Two-sided bounds on the π ionization energies of 1,4-difluorobenzene

1,4-Difluorobenzene, C₆H₄F₂, has the SMILES Fc1ccc(F)cc1, whose order numbers its heavy atoms. It is held planar, with these (y, z) in Å and their images under y → −y and z → −z: F1 (0, −2.72), C2 (0, −1.37), C3 (1.22, −0.70). Hydrogens lie on the outer bisectors, with C–H = 1.09 Å. Ĥ is the Coulomb Hamiltonian of 10 π electrons (48 more are frozen) in 8 orbitals: π₁² π₂² π₃² π₄² π₅² of Hartree–Fock (RHF) in cc-pVDZ, and the 3 virtual π combinations closest to the STO-3G space. Its rounded integrals define a finite-basis problem, not the continuum one. Energies are in eV, with totals counted from E(RHF) = −428.431 Eh. The Fock levels are π₁ −18.94 (41% each on F1 and F6), π₂ −18.81 (44% each on F1 and F6), π₃ −13.98, π₄ −9.96, π₅ −9.31 (27% each on C2 and C5), π₆ 5.61, π₇ 5.93 (32% each on C2 and C5) and π₈ 11.91 (17% each on C2 and C5). Percentages are uncertified weights of orbitals on atoms and, below, of vectors in excitations i → a of the RHF determinant (only the largest are listed).

ψ is the lowest of 320 ¹Ag states (in D₂h). Bound the vertical ionization energies I₁ ≤ I₂ ≤ …, counted within each symmetry, to ²B₂g, ²B₁g and ²B₃u states of C₆H₄F₂⁺ in the same orbitals, with trial spaces of up to n + 1 holes and n particles (1h, 2h1p, …) and sharp floors under higher levels. Bounds are rounded outwards. Widths are taken from the printed bounds; other table entries, intermediate steps and diagnostics use unrounded values.

As exceptions, the intervals for I + ε and comparisons between bounds come from the printed numbers. In the tables, the Ritz value θ₁ is an upper bound, and so is rounded up.

A converged Temple bound fixes ψ's energy at −1.8593. Counted from there, Ritz values θ_j are upper bounds on I_j. Let W be the Gram matrix of their residuals, with W₁₁ = σ₁². Let β_m be level m + 1, rounded down after an untimed diagonalization and proved by a Cholesky factorization, so that I_(m+1) ≥ β_m. If θ_m < β_m, the eigenvalues of the m×m matrix θ_j δ_jk − W_jk/√((β_m − θ_j)(β_m − θ_k)) are lower bounds on I₁ to I_m (Lehmann; Temple for m = 1).

²B₂g has 602 states, beginning with 91% π₅ hole, 85% π₂ hole, 31% π₃ π₅ → π₇ and 19% π₃ π₄ → π₆, and β₁ = 17.89, β₂ = 19.36 and β₃ = 20.16. The bare π₅ hole has θ = 9.311 + 1.859, and 31% of its variance is from 2h1p terms; its largest part is 13% π₄² π₅ → π₆². At 3h2p, θ₁ = 9.464, θ₂ = 18.076, W₁₁ = 2.634, W₂₂ = 6.526 and |W₁₂| = 0.5483. Temple gives I₁ ≥ 9.464 − 2.634/(17.89 − 9.464) ≈ 9.15. For m = 2 the diagonal is 9.464 − 2.634/9.896 = 9.20 and 18.076 − 6.526/1.284 = 12.99, and the coupling 0.5483/√(9.896×1.284) = 0.154, so I₁ ≥ 9.19 and I₂ ≥ 13.00.
space | size | ms | θ₁ | σ₁ | I₁ ≥ (m = 1) | I₁ ≥ (m = 2) | I₁ ≥ (m = 3) | I₂ without β₁
1h | 2 | 0.8 | 11.18 | 6.03 | 5.75 | – | – | ≤ 20.68
2h1p | 23 | 0.7 | 10.47 | 5.00 | 7.09 | – | – | ≤ 19.55
3h2p | 123 | 1 | 9.47 | 1.62 | 9.15 | 9.19 | −24.48 | [13.00, 18.08]
4h3p | 327 | 6 | 9.419 | 0.955 | 9.311 | 9.324 | 9.332 | [16.69, 17.97]
5h4p | 517 | 17 | 9.4004 | 0.114 | 9.3988 | 9.3990 | 9.3991 | [17.848, 17.897]
6h5p | 590 | 22 | 9.4003 | 0.0518 | 9.3998 | 9.3999 | 9.3999 | [17.876, 17.896]
At 3h2p, m = 3 is 110 times looser than Temple.

²B₁g has 574 states, beginning with 90% π₄ hole, 42% π₃ π₅ → π₆, 42% π₄ π₅ → π₈ and 35% π₄ π₅ → π₈, and β₁ = 19.70, β₂ = 20.43 and β₃ = 21.14. The bare π₄ hole has θ = 9.962 + 1.859, and 30% of its variance is from 2h1p terms; its largest part is 12% π₃ π₅ → π₆. At 2h1p, Temple gives I₁ ≥ 11.044 − 4.992²/(19.70 − 11.044) ≈ 8.16.
space | size | ms | θ₁ | σ₁ | I₁ ≥ (m = 1) | I₁ ≥ (m = 2) | I₁ ≥ (m = 3)
1h | 1 | 0.6 | 11.83 | 5.99 | 7.26 | – | –
2h1p | 17 | 0.8 | 11.05 | 4.99 | 8.16 | – | –
3h2p | 113 | 1 | 10.07 | 1.62 | 9.79 | −36.29 | −149
4h3p | 313 | 5 | 10.013 | 0.908 | 9.927 | 9.933 | 9.937
5h4p | 498 | 15 | 9.9961 | 0.0794 | 9.9954 | 9.9954 | 9.9955
6h5p | 566 | 20 | 9.9961 | 0.0207 | 9.9959 | 9.9959 | 9.9959
At 3h2p, m = 3 is 570 times looser than Temple.

²B₃u has 602 states, beginning with 74% π₃ hole, 55% π₅² → π₇, 37% π₄ π₅ → π₆ and 52% π₁ hole, and β₁ = 15.74, β₂ = 17.39 and β₃ = 17.71. The bare π₃ hole has θ = 13.978 + 1.859, and 29% of its variance is from 2h1p terms; its largest part is 17% π₃ π₄ π₅ → π₆ π₇. At 3h2p, Temple gives I₁ ≥ 12.928 − 1.952²/(15.74 − 12.928) ≈ 11.57.
space | size | ms | θ₁ | σ₁ | I₁ ≥ (m = 1) | I₁ ≥ (m = 2) | I₁ ≥ (m = 3)
1h | 2 | 0.8 | 15.84 | 6.62 | – | – | –
2h1p | 23 | 0.7 | 14.13 | 5.25 | −2.99 | −75.93 | –
3h2p | 123 | 1 | 12.93 | 1.95 | 11.57 | −1.49 | –
4h3p | 327 | 6 | 12.86 | 1.10 | 12.43 | 12.58 | 11.48
5h4p | 517 | 16 | 12.8253 | 0.139 | 12.8185 | 12.8209 | 12.8212
6h5p | 590 | 22 | 12.8251 | 0.0629 | 12.8236 | 12.8241 | 12.8241
At 5h4p, m = 3 is 1.7 times as tight as Temple. At 3h2p, m = 2 is 11 times looser than Temple.

The best bounds, including those from β, compare with Koopmans' theorem (ε is the Fock level, as rounded) as follows, for the distinct tabulated levels enclosed to within 2 eV:
state | largest part | I | width/I | Koopmans' −ε | I + ε
1 ²B₂g | 91% π₅ hole | [9.3999, 9.4003] | 0.0043% | 9.31 | [0.0899, 0.0903]
1 ²B₁g | 90% π₄ hole | [9.9959, 9.9961] | 0.0020% | 9.96 | [0.0359, 0.0361]
1 ²B₃u | 74% π₃ hole | [12.8241, 12.8251] | 0.0078% | 13.98 | [−1.1559, −1.1549]
2 ²B₂g | 85% π₂ hole | [17.89, 17.896] | 0.034% | 18.81 | [−0.920, −0.914]